Quantum Max Cut on a graph with 9 vertices and 16 edges

On 9 qubits, hᵢⱼ = (1 − SWAPᵢⱼ)/2 projects on a singlet. Bound the top eigenvalue λ of Σ hᵢⱼ over the 16 edges 1–2, 1–5, 2–3, 2–6, 3–4, 3–5, 3–6, 4–5, 4–9, 5–6, 6–7, 6–8, 6–9, 7–8, 7–9, 8–9.

Bounds are rounded outwards (lower ones down, upper ones up). Percentages come from the printed bounds, and the share of λ that the matching achieves is rounded down.

Any state's score bounds λ from below. A maximum cut, {1,3,6,9} | {2,4,5,7,8}, misses 3–6, 4–5, 6–9, 7–8, and scores 12/2 as a product state. Singlets on the matching 1–5, 3–4, 6–8, 7–9 leave 1/4 on the other edges, and score 4 + 12/4 = 7.

From above, a star of d edges has Σh ≤ (d+1)/2, so the positive parts of 2⟨h⟩ − 1 form a fractional matching. Its dual, yᵢ + yⱼ ≥ 1 with y = 1/2 on every vertex, gives λ ≤ (16 + 4.5)/2 = 10.25.

Squares of Hermitian operators are nonnegative, and expand by h² = h and {hᵢⱼ, hᵢₖ} = (hᵢⱼ + hᵢₖ − hⱼₖ)/2.
  (3 − 2(h₁₂ + h₁₅))² = 9 − 6(h₁₂ + h₁₅) − 2h₂₅, weight 31
  (2 − (h₁₂ + h₂₃ + h₂₆))² = 4 − 2(h₁₂ + h₂₃ + h₂₆) − 0.5(h₁₃ + h₁₆ + h₃₆), weight 55
  (5 − 3(h₃₄ + h₄₉) − 2h₄₅)² = 25 − 13.5(h₃₄ + h₄₉) − 10h₄₅ − 3(h₃₅ + h₅₉) − 4.5h₃₉, weight 14
  (5 − 2(h₁₅ + h₃₅) − h₄₅ − 3h₅₆)² = 25 − 10(h₁₅ + h₃₅) − 5.5h₄₅ − 13.5h₅₆ − 2h₁₃ − (h₁₄ + h₃₄) − 3(h₁₆ + h₃₆) − 1.5h₄₆, weight 11
  (6 − 2h₅₆ − 3(h₆₇ + h₆₈ + h₆₉))² = 36 − 11h₅₆ − 15(h₆₇ + h₆₈ + h₆₉) − 3(h₅₇ + h₅₈ + h₅₉) − 4.5(h₇₈ + h₇₉ + h₈₉), weight 9
  (7 − 2h₄₉ − 4(h₆₉ + h₇₉ + h₈₉))² = 49 − 12h₄₉ − 20(h₆₉ + h₇₉ + h₈₉) − 4(h₄₆ + h₄₇ + h₄₈) − 8(h₆₇ + h₆₈ + h₇₈), weight 8
  (3 − 2(h₂₃ + h₂₆ + h₃₆))² = 9 − 6(h₂₃ + h₂₆ + h₃₆), weight 31
  (3 − 2(h₃₄ + h₃₅ + h₄₅))² = 9 − 6(h₃₄ + h₃₅ + h₄₅), weight 16
  (3 − 2(h₃₅ + h₃₆ + h₅₆))² = 9 − 6(h₃₅ + h₃₆ + h₅₆), weight 8
  (3 − 2(h₆₇ + h₆₈ + h₇₈))² = 9 − 6(h₆₇ + h₆₈ + h₇₈), weight 16
  (3 − 2(h₇₈ + h₇₉ + h₈₉))² = 9 − 6(h₇₈ + h₇₉ + h₈₉), weight 16
The weighted sum is ≥ 0, with constant 31×9 + 55×4 + 14×25 + 11×25 + 9×36 + 8×49 + 31×9 + 16×9 + 8×9 + 16×9 + 16×9 = 2623. Dropping non-edges, each coefficient of −h should reach 296:
  1–2: 31×6 + 55×2 = 296
  1–5: 31×6 + 11×10 = 296
  2–3: 55×2 + 31×6 = 296
  2–6: 55×2 + 31×6 = 296
  3–4: 14×13.5 + 11×1 + 16×6 = 296
  3–5: 14×3 + 11×10 + 16×6 + 8×6 = 296
  3–6: 55×0.5 + 11×3 + 31×6 + 8×6 = 294.5, short by 1.5
  4–5: 14×10 + 11×5.5 + 16×6 = 296.5
  4–9: 14×13.5 + 8×12 = 285, short by 11
  5–6: 11×13.5 + 9×11 + 8×6 = 295.5, short by 0.5
  6–7, 6–8: 9×15 + 8×8 + 16×6 = 295, short by 1 each
  6–9: 9×15 + 8×20 = 295, short by 1
  7–8: 9×4.5 + 8×8 + 2×16×6 = 296.5
  7–9, 8–9: 9×4.5 + 8×20 + 16×6 = 296.5
Since h ≤ 1, λ ≤ (2623 + 16)/296 < 8.9156.

Diagonalization certifies 8.09329 ≤ λ ≤ 8.09330. Measured from the lower end, the stars are 27% off and these squares 10%. At level k of a hierarchy, a semidefinite program finds the best sum of squares of degree-k polynomials in Paulis or swaps:
  Pauli level 1 (29 moments): λ ≤ 10.6094, 31% off
  swap level 1 (281 moments): λ ≤ 8.3425, 3.1% off
  Pauli level 2 (281 moments, 0.1 s): λ ≤ 8.2351, 1.8% off
  swap level 1 plus products of two edges (828 moments, 0.9 s): λ ≤ 8.09330, <0.001% off

Uncertified ⟨h⟩ at swap level 1 (in brackets, the top eigenstate), for one edge of each symmetry class: 0.74 (0.78) on 1–2, 0.71 (0.59) on 1–5, 0.58 (0.44) on 2–3, 0.47 (0.59) on 2–6, 0.62 (0.44) on 3–4, 0.39 (0.29) on 3–5, 0.35 (0.29) on 3–6, 0.41 (0.59) on 4–5, 0.73 (0.78) on 4–9, 0.64 (0.71) on 5–6, 0.35 (0.25) on 6–7, 0.53 (0.59) on 6–9, 0.76 (1.00) on 7–8, 0.36 (0.25) on 7–9. The relaxation puts 12.198 on the 36 pairs within {1…9}, where a total spin ≥ 1/2 allows (9 − 1)(9 + 3)/8 = 12. That constraint alone gives 8.2947, closing 19% of the gap.

Total spin 9/2 scores 0. For each lower total spin S, the top eigenvalue, and its bound from swap level 1 with ⟨hS²⟩ = S(S+1)⟨h⟩ imposed:
  S = 7/2, irrep [8,1], dimension 9 − 1 = 8: 3.645; bound 3.646
  S = 5/2, irrep [7,2], dimension 36 − 9 = 27: 5.779; bound 5.903
  S = 3/2, irrep [6,3], dimension 84 − 36 = 48: 7.304; bound 7.490
  S = 1/2, irrep [5,4], dimension 126 − 84 = 42: 8.093; bound 8.286
Only S = 1/2 has a bound reaching λ.

By the printed squares alone, the matching achieves 7/8.9156 ≥ 78.5% of λ.